Weighted clusters for the spin-1 bilinear-biquadratic model on the stacked dice lattice, J = (1, 1, 1), b = 0.2

Spins 1 sit on the infinite stacked dice lattice (identical layers directly above each other). Its 3D cell has three sites (A, B1, B2), and B1(1,0,0) is B1 shifted by (1,0,0) cells. Each cell's nine bonds form three symmetry classes:
class 1, J₁ = 1: A–B1, A–B1(1,0,0), A–B1(0,1,0), A–B2, A–B2(−1,0,0), A–B2(0,−1,0) (in a layer, making sheets)
class 2, J₂ = 1: B1–B1(0,0,1), B2–B2(0,0,1) (between layers, making chains)
class 3, J₃ = 1: A–A(0,0,1) (between layers, making chains)
H = Σ J [Sᵢ·Sⱼ + b (Sᵢ·Sⱼ)²] counts each bond once, with b = 0.2 and ħ = 1. Bound the ground-state energy per site, e.

Bounds are rounded outwards (lower ones down, upper ones up). Gaps and percentages come from the printed numbers.

Let c₁, c₂, c₃ be the means of ⟨S·S⟩ over each class and q₁, q₂, q₃ those of ⟨(S·S)²⟩ over each class. Then e = 2c₁ + (2/3)c₂ + (1/3)c₃ + 0.4 q₁ + (2/15)q₂ + (1/15)q₃. One bond has S·S = −2, −1, 1 at total spin 0, 1, 2, with levels −1.2, −0.8, 1.2. Term by term, e ≥ −3 × 1.2 = −3.6000.

Any state bounds e from above. These repeat a unit along the given cell vectors, perhaps with commuting or disjoint gates on top, so that interval arithmetic can evaluate them on the infinite lattice.
optimized unit | repeated by | e ≤
six unentangled spins | (1,0,0) (0,1,0) (0,0,2) | −1.8 + 10⁻⁶
one 10-site and one 2-site cluster | (1,0,0) (1,−2,0) (0,0,2) | −1.8958
one 10-site and one 2-site cluster joined by four 3-site gates | (1,0,0) (0,1,2) (0,1,−2) | −1.9530

For Anderson's cluster bound, spread one cell's total couplings, 6 for c₁, 2 for c₂, 1 for c₃, 1.2 for q₁, 0.4 for q₂ and 0.2 for q₃, over the matching terms in a cluster, to make an operator W. Averaged over its symmetry copies, ⟨W⟩ = 3e in the ground state, so e ≥ λ/3 for its lowest eigenvalue λ. The weights can be tuned, and other terms added with weights that cancel over equivalent places, since neither changes that average. These are five of 25 clusters tried with tuned weights, each the best trade-off of bound and simplicity in its size range, except IV, picked as a weaker contrast:
I, a square with one of its 18 neighbours: A, B1, B1(0,0,1), A(0,0,1), B2
II, a class-2 bond with four of its eight neighbours: B1, B1(0,0,1), A, A(0,0,1), A(−1,0,0), A(0,−1,0)
III, B1 with its five neighbours and two further sites: B1, A, A(−1,0,0), A(0,−1,0), B1(0,0,1), B1(0,0,−1), A(0,0,1), A(0,0,−1)
IV, a class-2 bond with six of its eight neighbours: B1, B1(0,0,1), A, A(−1,0,0), A(0,−1,0), A(0,0,1), A(−1,0,1), A(0,−1,1)
V, B1 with its five neighbours and four further sites: B1, A, A(−1,0,0), A(0,−1,0), B1(0,0,1), B1(0,0,−1), B2(−1,0,0), B2(0,−1,0), A(0,0,1), A(0,0,−1)

The table has certified lower bounds on e, with the number of free weights in brackets. The gap is from a row's best bound to the best trial state's energy, relative to 2.7530, that state's depth below the infinite-temperature energy 0.8.
cluster | sites | bonds by class | equal weights | tuned weights | added pair terms | added four-site terms | gap | seconds
I | 5 | 3+1+1 | −2.7245 | −2.7036 (4) | −2.7028 (8) | −2.7028 (9) | 27% | <0.1
II | 6 | 4+1+1 | −2.4895 | −2.4369 (4) | −2.4228 (10) | −2.4228 (15) | 17% | 0.3
III | 8 | 5+2+2 | −2.4467 | −2.3277 (4) | −2.3182 (10) | −2.3181 (19) | 13% | 1
IV | 8 | 6+1+3 | −2.4222 | none free | none free | none free | 17% | <0.1
V | 10 | 9+2+2 | −2.4462 | −2.2846 (8) | −2.2826 (16) | not run | 12% | 14
On V, tuned weights close 33% of the gap from −2.4462 and added pair terms 0.41%.

Number the sites of V from 1 to 10. Each row's terms share its weight evenly.
for | terms | equal weight | mean in a ground state of that W | tuned weight
c₁ | 1–2 | 2/3 | −1.030 | 1.8
c₁ | 1–3, 1–4 | 4/3 | −1.098 | 2.4
c₁ | 2–7, 2–8 | 4/3 | −1.202 | 1.4
c₁ | 3–7, 4–8 | 4/3 | −1.556 | 0.3
c₁ | 5–9, 6–10 | 4/3 | −1.533 | 0.1
c₂ | 1–5, 1–6 | 2 | −1.229 | 2
c₃ | 2–9, 2–10 | 1 | −1.132 | 1
q₁ | 1–2 | 2/15 | 2.008 | 0.3
q₁ | 1–3, 1–4 | 4/15 | 2.048 | 0.4
q₁ | 2–7, 2–8 | 4/15 | 2.148 | 0.3
q₁ | 3–7, 4–8 | 4/15 | 2.747 | 0.1
q₁ | 5–9, 6–10 | 4/15 | 2.692 | 0.1
q₂ | 1–5, 1–6 | 0.4 | 2.175 | 0.4
q₃ | 2–9, 2–10 | 0.2 | 2.085 | 0.2
Equal weights let c₁ be −1.556 on 3–7 but −1.030 on the equivalent 1–2. Tuning gives these two terms the weights 0.15 and 1.8, and both means become −1.223 in a mixture of the tuned W's lowest states. For total Sᶻ = 0, 1, 2, 3, 4, W's lowest levels are −6.8562, −6.8093, −6.7093, −6.5422, −6.2856, and no other sector goes below the least of them. With these rounded weights, interval Cholesky factorization proves W ≥ −6.8562, so e ≥ −2.2854. The table's −2.2846 comes from a separate certificate, with the weights tuned to seven decimals.

That optimum still tells apart operators that the lattice makes equivalent. Added terms equalize the set below, the best of up to four tried, using three of the eight further free weights.
added terms | mean beforehand | weight
S·S on 1–9, 1–10 | 0.990 | −1.16
S·S on 2–5, 2–6 | 0.990 | −0.43
S·S on 3–5, 3–6, 4–5, 4–6 | 0.994 | 0.91
S·S on 7–9, 7–10, 8–9, 8–10 | 0.995 | 0.68
The 14 earlier weights are now 1.9, 2.46, 1.35, 0.14, 0.15, 2, 1, 0.33, 0.44, 0.27, 0.06, 0.1, 0.4, 0.2. With this rounding, W ≥ −6.8491, so e ≥ −2.2831, a gain of 0.0023. The table's −2.2826 comes from a separate certificate, with all 16 free weights tuned to seven decimals.

The best lower bound is the table's entry for V with added pair terms, whose certificate isn't printed. So −2.2826 ≤ e ≤ −1.9530, which is 0.1530 to 0.4826 below the unentangled state's −1.8. Diagonalizing 12 sites with periods (1,0,1) (1,−1,−1) (0,1,−2) gives an uncertified −0.9862, which the upper bound rules out for the infinite lattice.
uncertified mean | optimum of cluster V | best trial state | difference × coefficient in e
c₁ | −1.2200 | −1.0353 | 0.3694
c₂ | −1.1542 | −1.1583 | −0.0027
c₃ | −1.1554 | −1.0260 | 0.0431
q₁ | 2.2102 | 2.0280 | −0.0729
q₂ | 2.1363 | 2.1433 | 0.0009
q₃ | 2.1472 | 2.0200 | −0.0085
The last column adds up to 0.3293, which differs from cluster V's gap of 0.3296 owing to rounding.

Retuning cluster III, without added terms, at other values of b gives these bounds, beside some of its uncertified means:
b | e ≥ | q₁ | q₂ | q₃
−0.4 | −6.4144 | 2.39 | 2.07 | 2.40
−0.2 | −5.0286 | 2.36 | 2.07 | 2.38
0 | −3.6634 | 2.31 | 2.05 | 2.34
0.4 | −1.0355 | 2.12 | 1.99 | 2.25
0.6 | 0.1554 | 1.53 | 1.66 | 1.81
1 | 1.6638 | 1.11 | 1.24 | 1.14
Used as a trial state at another b, the original ground state has energy e + (2q₁ + (2/3)q₂ + (1/3)q₃)(b − 0.2), which can't be below that row's bound. Since e ≤ −1.9530, b = 0.6 gives 2q₁ + (2/3)q₂ + (1/3)q₃ ≥ (0.1554 + 1.9530)/0.4 ≥ 5.271 and b = −0.4 gives 2q₁ + (2/3)q₂ + (1/3)q₃ ≤ (−6.4144 + 1.9530)/(−0.6) ≤ 7.436.